Lower bounds from spin-reflection positivity for an acyclic C₁₂H₁₄ non-Kekulé diradical in the Pariser–Parr–Pople model

The molecule is C₁₂H₁₄, with the SMILES [CH2]C(=C)C(=C)C([CH2])=CC(=C)C=C. Its 12 carbons, numbered in that order, have one π orbital each, and the 11 bonds are 1–2–3, 4–5, 6–7, 8–9–10, 11–12, 2–4, 4–6, 6–8 and 9–11. The Hamiltonian is H = −t Σ hᵢⱼ + U Σ nᵢ↑nᵢ↓ + Σ Vᵢⱼ(nᵢ − 1)(nⱼ − 1), where hᵢⱼ = Σσ (c†ᵢσ cⱼσ + h.c.) hops along a bond. Here t = 2.4 eV and U = 11.13 eV. The geometry is idealized as flat, with bonds of 1.4 Å and 120° angles; 1–2–4–5, 2–4–6–8, 4–6–8–9, 6–8–9–11 and 8–9–11–12 are trans. The last sum has each pair of atoms once. At r Å apart, Vᵢⱼ is the Mataga–Nishimoto form U/(1 + Ur/14.4) rounded to 0.01 eV, which at the shortest distances gives 5.35 eV at 1.40 Å, 3.87 eV at 2.425 Å and 3.52 eV at 2.80 Å.

E(M) is the lowest energy of this finite lattice model with 12 π electrons and Sᶻ = M, that is, with total spin at least M. We certify these energies and the spin gap.

Bounds are rounded outwards (lower ones down, upper ones up), unless marked ≈. Differences and percentages come from the printed numbers.

Atoms 1, 3, 4, 7, 8, 10 and 11 form one sublattice, against five in the other, and we start from half the difference, M = 1. Exchange particles and holes for the down spins, with a sign on one sublattice. A state becomes a 792×792 matrix W, indexed by the occupations a of seven up electrons and b of seven down holes. H acts as L(W) = TW + WT + D∘W, where T is the spinless hopping, ∘ multiplies entries, and D(a, b) = ½Σᵢⱼ Vᵢⱼ(aᵢ − bᵢ)(aⱼ − bⱼ) with Vᵢᵢ = 11.13 eV. Moving one electron from atom 1 to 2 costs D = 11.13 − 5.35 = 5.78 eV. The matrix V has no eigenvalue below 4.54 eV, so the cross term −a·Vb is minus a Gram matrix.

Replacing a Hermitian W by |W| can't raise that term and changes no other, so some lowest state has W₀ ⪰ 0 (Lieb). If W ≻ 0 and L(W) ⪰ eW, then E(1) tr(W₀W) = tr(W₀L(W)) ≥ e tr(W₀W). This matrix form of Barta's bound needs only 792×792 factorizations for 627,264 amplitudes. The Hückel levels are ±5.294, ±4.435, ±3.210, ±1.837, ±1.409 and 0 (twice) eV. W = 1 has L(W) = 2T, so the lowest seven give e ≈ 2×(−16.185) = −32.370 eV. The best determinant found gives −17.33314 eV and a converged Lanczos vector −19.42845 eV. Errors below are measured from the latter, as shares of the correlation energy between the two, 2.09531 eV.

The matrix exp(−βT) is a projected spin-density-wave state, and multiplying its entries by exp(−gD), a Jastrow factor, keeps it positive (β and g are in 1/eV). With tr W² = 1 and δ = 10⁻⁷ added to the diagonal, the largest e and the Rayleigh quotient bracket E(1) (a dash is below −100):

β | g = 0 | g = 0.02 | g = 0.05 | g = 0.07 | g = 0.1
0.15 | [−23.4, −13.8] | [−24.1, −13.0] | [−25.0, −11.7] | [−25.6, −10.8] | [−26.4, −9.5]
0.3 | [−70, −17.2] | [−27.6, −17.2] | [−21.6, −16.7] | [−22.2, −16.0] | [−23.2, −14.8]
0.4 | [–, −17.4] | [−58, −17.8] | [−21.1, −17.8] | [−21.0, −17.5] | [−22.1, −16.6]
0.7 | [–, −16.6] | [–, −17.6] | [−40, −18.57] | [−25.2, −18.78] | [−21.6, −18.53]
1.5 | [–, −15.5] | [–, −16.9] | [−67, −18.3] | [−47, −18.82] | [−35, −18.98]
3 | [–, −15.2] | [–, −16.6] | [−90, −18.1] | [−69, −18.67] | [−53, −18.91]

The best lower bound here, at β = 0.4 and g = 0.07, errs by 75%, and the best upper bound, at β = 1.5 and g = 0.1, by 21%. The latter state's own lower bound is worse than that of W = 1. Lanczos vectors grown from W = 1 needn't be positive, so δ is tuned for their lower bounds.

steps | least eigenvalue of W | δ | E(1) ≥ | error | E(1) ≤ | error
4 | −0.03 | 0.1 | −25.22 | 276% | −15.808 | 173%
8 | −0.01 | 0.1 | −22.17 | 131% | −18.605 | 39%
12 | −0.02 | 0.3 | −26.57 | 341% | −19.277 | 7.2%
16 | −0.006 | 0.03 | −26.83 | 353% | −19.414 | 0.69%
24 | −9×10⁻⁴ | 0.03 | −28.89 | 452% | −19.42830 | 0.0072%
32 | −2×10⁻⁵ | 10⁻⁴ | −21.59 | 103% | −19.42844 | 0.00048%

After 116 Lanczos steps, W's eigenvalues begin 0.828, 0.239, 0.235, 0.200 and 0.191, and 16 of the 792 are below 10⁻⁷. With δ = 10⁻⁹ it proves −19.42847 ≤ E(1) ≤ −19.42845 eV, in 5.9 s. Other sectors go the same way.

M | size of W | free electrons | E(M) ≥ | E(M) ≤ | E(M) − E(M − 1)
0 | 924 | −32.370 | −19.4285 | −19.4284 | –
1 | 792 | −32.370 | −19.4285 | −19.4284 | [−0.0001, 0.0001]
2 | 495 | −29.552 | −17.7635 | −17.7634 | [1.6649, 1.6651]
3 | 220 | −25.878 | −15.7378 | −15.7377 | [2.0256, 2.0258]
4 | 66 | −19.458 | −11.7026 | −11.7025 | [4.0351, 4.0353]
5 | 12 | −10.588 | −6.2658 | −6.2657 | [5.4367, 5.4369]
6 | 1 | 0.000 | 0.0000 | 0.0000 | [6.2657, 6.2658]

So E(1) belongs to a triplet, no state lies more than 0.0001 eV below it, and the lowest state of higher spin is 1.6649 to 1.6651 eV above it, against 2.818 eV for free electrons.